BeB⁸⁺ at a bond length of 0.5: finding a lower bound with a short, complete proof

An electron moves around two fixed nuclei on the z axis: A, of charge 5, at z = −0.25, and B, of charge 4, at z = 0.25. The boron nucleus is A, not B. The electron's distances are a from A and b from B. E is the ground-state energy. In atomic units, without the constant Coulomb energy between A and B,
  H = −∇²/2 + V, with V = −5/a − 4/b.
A large variational calculation gives a computed E, which guides the searches but is not used in the proofs. The task is to prove a lower bound without a basis set, and to find an upper bound.

Use the prolate spheroidal coordinates λ = 2(a + b) and μ = 2(a − b), and let p = λ² − μ², so that λ ≥ 1, −1 ≤ μ ≤ 1 and V = 4μ/p − 36λ/p. The lowest state is unique and has no nodes, so it is a function of λ and μ. With Δ = ∇²,
  |∇λ|² = 16(λ² − 1)/p, |∇μ|² = 16(1 − μ²)/p, ∇λ·∇μ = 0, Δλ = 32λ/p, Δμ = −32μ/p.

The local energy of φ = exp(−S) is
  W = Hφ/φ = V + ΔS/2 − |∇S|²/2.
For any state ψ of this form, integration by parts gives ⟨ψ|H − W|ψ⟩ = ∫|∇ψ − ψ∇φ/φ|²/2 ≥ 0, so E ≥ inf W (Barta's inequality). Here S must be finite inside the region. It may have cusps, but no kink across a surface, which would add a delta function to W. To be checked by hand, the proof must be short, so allow at most 15 terms in the numerator of W minus a constant, as one fraction in λ and μ. Limits are for ε → 0⁺. Proved bounds are rounded outwards, the window comes from the printed bounds, and its percentage is rounded up.

A beam search adds simple terms to S one at a time, within that limit, with constants sized from the variational calculation. At each step it keeps up to three forms of S, judged by their gap to the computed E and the length of the numerator, and in all it tries about 80. The steps below retrace the winning form, and show in hindsight that all but the last fall short of the final bound. Each new term is compared with others that are picked afterwards, from those that do clearly worse, or from the best few of those that are too long for the search.

Start with S = αλ + βμ, for which
  W = −8α²(λ² − 1)/p − 8β²(1 − μ²)/p + 4(4α − 9)λ/p + 4(1 − 4β)μ/p.
A search over simple configurations finds a few that bound inf W from above.
  At λ = 1 + ε, μ = −1 (at A), εW tends to C₁ = 8α + 8β − 20, which must not be negative.
  At λ = 1.5, μ = 1 (on the axis, 0.13 from B), W is W₁ = −8α² + 96α/5 − 64β/5 − 40.
So inf W ≤ W₁ + 8C₁/5 = −8α² + 32α − 72 = −40 − 8(α − 2)². Whatever the coefficients, that is at most −40.

Some candidates for a term γf, with all the coefficients optimized (computed):
  f | terms in the numerator | best γ | inf W
  ln(2 − μ²) | 13 | 0.59 | −24.3
  μ⁶ | 11 | −0.15 | −28.5
  μ²/(3 + λ) | 24 | −1.9 | −23.1
  μ² | 7 | −0.42 | −22.8
  μ²/λ | 13 | −0.61 | −25.7
Another candidate within the limit, ln(4 − μ), does better at this step. But the winning form has f = μ², for which Δf = 32(1 − 3μ²)/p, so that S = αλ + βμ + γμ² and
  W = 16γ(1 − μ²)/p − 8α²(λ² − 1)/p + 4(4α − 9)λ/p + 4(1 − 4β)μ/p − 32γμ²/p − 8(1 − μ²)(β + 2γμ)²/p.
A search over simple configurations finds a few that bound inf W from above.
  At λ = 1.25, μ = −2/3 (0.15 from A), W is W₁ = −648α²/161 − 640β²/161 + 5120βγ/483 − 10240γ²/1449 + 2880α/161 + 1536β/161 − 768γ/161 − 6864/161.
  At λ = 2, μ = 1 (on the axis, 0.25 from B), W is W₂ = −8α² + 32α/3 − 16β/3 − 32γ/3 − 68/3.
So inf W ≤ 161W₁/233 + 72W₂/233 = −1224α²/233 − 640β²/233 + 5120βγ/699 − 10240γ²/2097 + 3648α/233 + 1152β/233 − 1536γ/233 − 8496/233, which is concave. Whatever the coefficients, that is at most −22.5.

Some candidates for a term δf, with all the coefficients optimized (computed):
  f | terms in the numerator | best δ | inf W
  ln(1 + λ) | 12 | −0.36 | −22.46
  λμ | 11 | no gain (meaning under about 1% of what is left to gain)
  μ³ | 9 | −0.071 | −22.20
  1/λ² | 12 | 0.026 | −22.59
  ln(0.5 + λ + μ) | 21 | −0.076 | −22.53
  1/(4 − μ) | 19 | −15 | −22.38
  μ⁴ | 10 | 0.054 | −22.50
The winning form has f = μ³, for which Δf = 96(μ − 2μ³)/p, so that S = αλ + βμ + γμ² + δμ³ and
  W = 16γ(1 − μ²)/p − 8α²(λ² − 1)/p + 4(4α − 9)λ/p + 4(1 − 4β)μ/p + 48δμ(1 − μ²)/p − 32γμ²/p − 48δμ³/p − 8(1 − μ²)(β + 2γμ + 3δμ²)²/p.
A search over simple configurations finds a few that bound inf W from above.
  At λ = 1.5, μ = 2/3 (0.21 from B), W is W₁ = −72α²/13 − 32β²/13 − 256βγ/39 − 256βδ/39 − 512γ²/117 − 1024γδ/117 − 512δ²/117 + 864α/65 − 384β/65 − 192γ/65 + 128δ/65 − 1848/65.
  At λ = 1.5, μ = −2/3 (0.21 from A), W is W₂ = −72α²/13 − 32β²/13 + 256βγ/39 − 256βδ/39 − 512γ²/117 + 1024γδ/117 − 512δ²/117 + 864α/65 + 384β/65 − 192γ/65 − 128δ/65 − 408/13.
  At λ = 1.25, μ = −1 (on the axis, 0.063 from A), W is W₃ = −8α² + 320α/9 + 256β/9 − 512γ/9 + 256δ/3 − 784/9.
  At λ = 1, μ = −2/3 (between A and B, 0.083 from A), W is W₄ = −8β² + 64βγ/3 − 64βδ/3 − 128γ²/9 + 256γδ/9 − 128δ²/9 + 144α/5 + 96β/5 − 48γ/5 − 32δ/5 − 348/5.
So inf W ≤ 1549W₁/3240 + 1367W₂/3240 + W₃/30 + W₄/15 = −1024α²/195 − 536β²/195 + 256βγ/243 − 4288βδ/585 − 8576γ²/1755 + 1024γδ/729 − 8576δ²/1755 + 132224α/8775 + 256β/135 − 45584γ/8775 + 1024δ/405 − 301664/8775, which is concave. Whatever the coefficients, that is at most −22.02.

Some candidates for a term ηf, with all the coefficients optimized (computed):
  f | terms in the numerator | best η | inf W
  1/λ | 12 | 0.071 | −21.95
  ln(5 + λ² − μ²) | 34 | 0.37 | −22.02
  ln(λ) | 11 | −0.12 | −21.90
The winning form has f = ln(λ), for which Δf = 16(1/λ² + 1)/p, so that S = αλ + βμ + γμ² + δμ³ + η ln(λ).
The optimum has α ≈ 1.58, β ≈ 0.363, γ ≈ −0.454, δ ≈ −0.0696 and η ≈ −0.120. To leave room to round the coefficients, aim for E ≥ −21.94. No short proof of that is found, so settle for E ≥ −22. The best bound proved along the way is E ≥ −21.94, with S = 19λ/12 + 11μ/30 − 9μ²/20 − μ³/15 − 7 ln(λ)/60, but its proof is not short enough to check by hand.

Round the coefficients to fractions one at a time, optimizing the rest again. Repeat with larger denominators, and keep the shortest proof found. With S = 1.585λ + 0.36μ − 0.45μ² − 0.07μ³ − 0.12 ln(λ),
  p(V + 22) = 22λ² − 36λ + 4μ − 22μ²
  pΔS/2 = −0.96/λ² − 0.96 + 25.36λ − 7.2 − 9.12μ + 21.6μ² + 6.72μ³
  p|∇S|²/2 = 8(1.585 − 0.12/λ)²(λ² − 1) + 8(1 − μ²)(0.36 − 0.9μ − 0.21μ²)²
The variables separate, as p(W + 22) = F + G with
  F = −0.8448/λ² − 3.0432/λ + 19.0226 − 7.5968λ + 1.9022λ²
  G = −7.2 − 5.12μ − 0.4μ² + 6.72μ³ − 8(1 − μ²)(0.36 − 0.9μ − 0.21μ²)²
Numerically, F is lowest near λ = 1.00, at 9.440, and G near μ = −0.81, at −9.376. As p > 0, it is enough to prove F ≥ 9.4 and G ≥ −9.4.
Clearing the denominators of F,
  N = 5000λ²(F − 9.4) = −4224 − 15216λ + 48113λ² − 37984λ³ + 9511λ⁴
Put λ = 1 + w, with w ≥ 0. Then
  N = 200 + 5102w − 8773w² + 60w³ + 9511w⁴
Rounding each coefficient down gives N ≥ 20Q, where
  Q = 10 + 250w − 450w² + 3w³ + 450w⁴
    Its terms come closest to cancelling near w = 0.68, so try simple squares, including some that are small there, and choose among them by linear programming:
    = 10w(2 − 3w)²(6 + 5w) + 10 + 10w + 70w² + 63w³
Clearing the denominators of G,
  M = 1250(9.4 + G) = 1454 + 80μ − 5792μ² − 1860μ³ + 6147μ⁴ + 3780μ⁵ + 441μ⁶
Put μ = 1 − 2v, with 0 ≤ v ≤ 1. Then
  M = 4250 − 58100v + 279700v² − 554784v³ + 506592v⁴ − 205632v⁵ + 28224v⁶
    Its terms come closest to cancelling near v = 0.91, so try simple squares, including some that are small there, and choose among them by linear programming:
    = 7(1 − v)(21 − 136v + 128v²)² + 10(1 − v)(12 + v²)(3 − 19v + 16v²)² + 246v³(4 − 5v²)² + v(1 + 846v³ + 306v⁴)(1 − v)² + (1 − v)⁵(83 + 145v + 3899v²) + v⁴ + 3v⁷
In the final forms, every term is a product of squares and of factors that are nonnegative in the allowed ranges, so W ≥ −22 everywhere, and E ≥ −22.

For an upper bound, try ψ = P exp(−S), with S = αλ and P a polynomial. With the parameters optimized (computed), a constant polynomial gives −20.584.
For one more term in it, 10 candidates are tried. The best, and a few of those that do clearly worse, would give:
  λ²μ²: −20.923
  λμ²: −21.093
  λμ: −20.801
  μ²: −21.143
  μ³: −20.726
Keep μ².
The other nine are tried for the next term, and are listed in the same way:
  μ⁴: −21.146
  μ: −21.528
  λ: −21.143
Keep μ.

Take S = 3λ/2 and P = 6 + 4μ² − 3μ. By the variational principle E ≤ ⟨WP² + |∇P|²/2⟩/⟨P²⟩, where ⟨X⟩ is the mean of X with weight exp(−2S). Here
  W = V + ΔS/2 − |∇S|²/2 = 2(9 − 6λ + 2μ − 9λ²)/p
  P² = 36 − 36μ + 57μ² − 24μ³ + 16μ⁴
  |∇P|²/2 = 8(9 − 48μ + 55μ² + 48μ³ − 64μ⁴)/p
The volume element is proportional to λ² − μ², with μ from −1 to 1 and λ from 1 to ∞. Every integrand is then a polynomial times exp(−kλ), and the integrals Aₙ of λⁿ exp(−kλ) obey Aₙ = A₀ + nAₙ₋₁/k.
With the exact means, ⟨P²⟩ ≈ 54.1592 and ⟨WP² + |∇P|²/2⟩ = −8160/7, which proves E ≤ −21.523.

Together, −22 ≤ E ≤ −21.523, a window of 0.477. The continuum starts at 0, so the state is bound, and the window is at most 2.3% of its binding energy.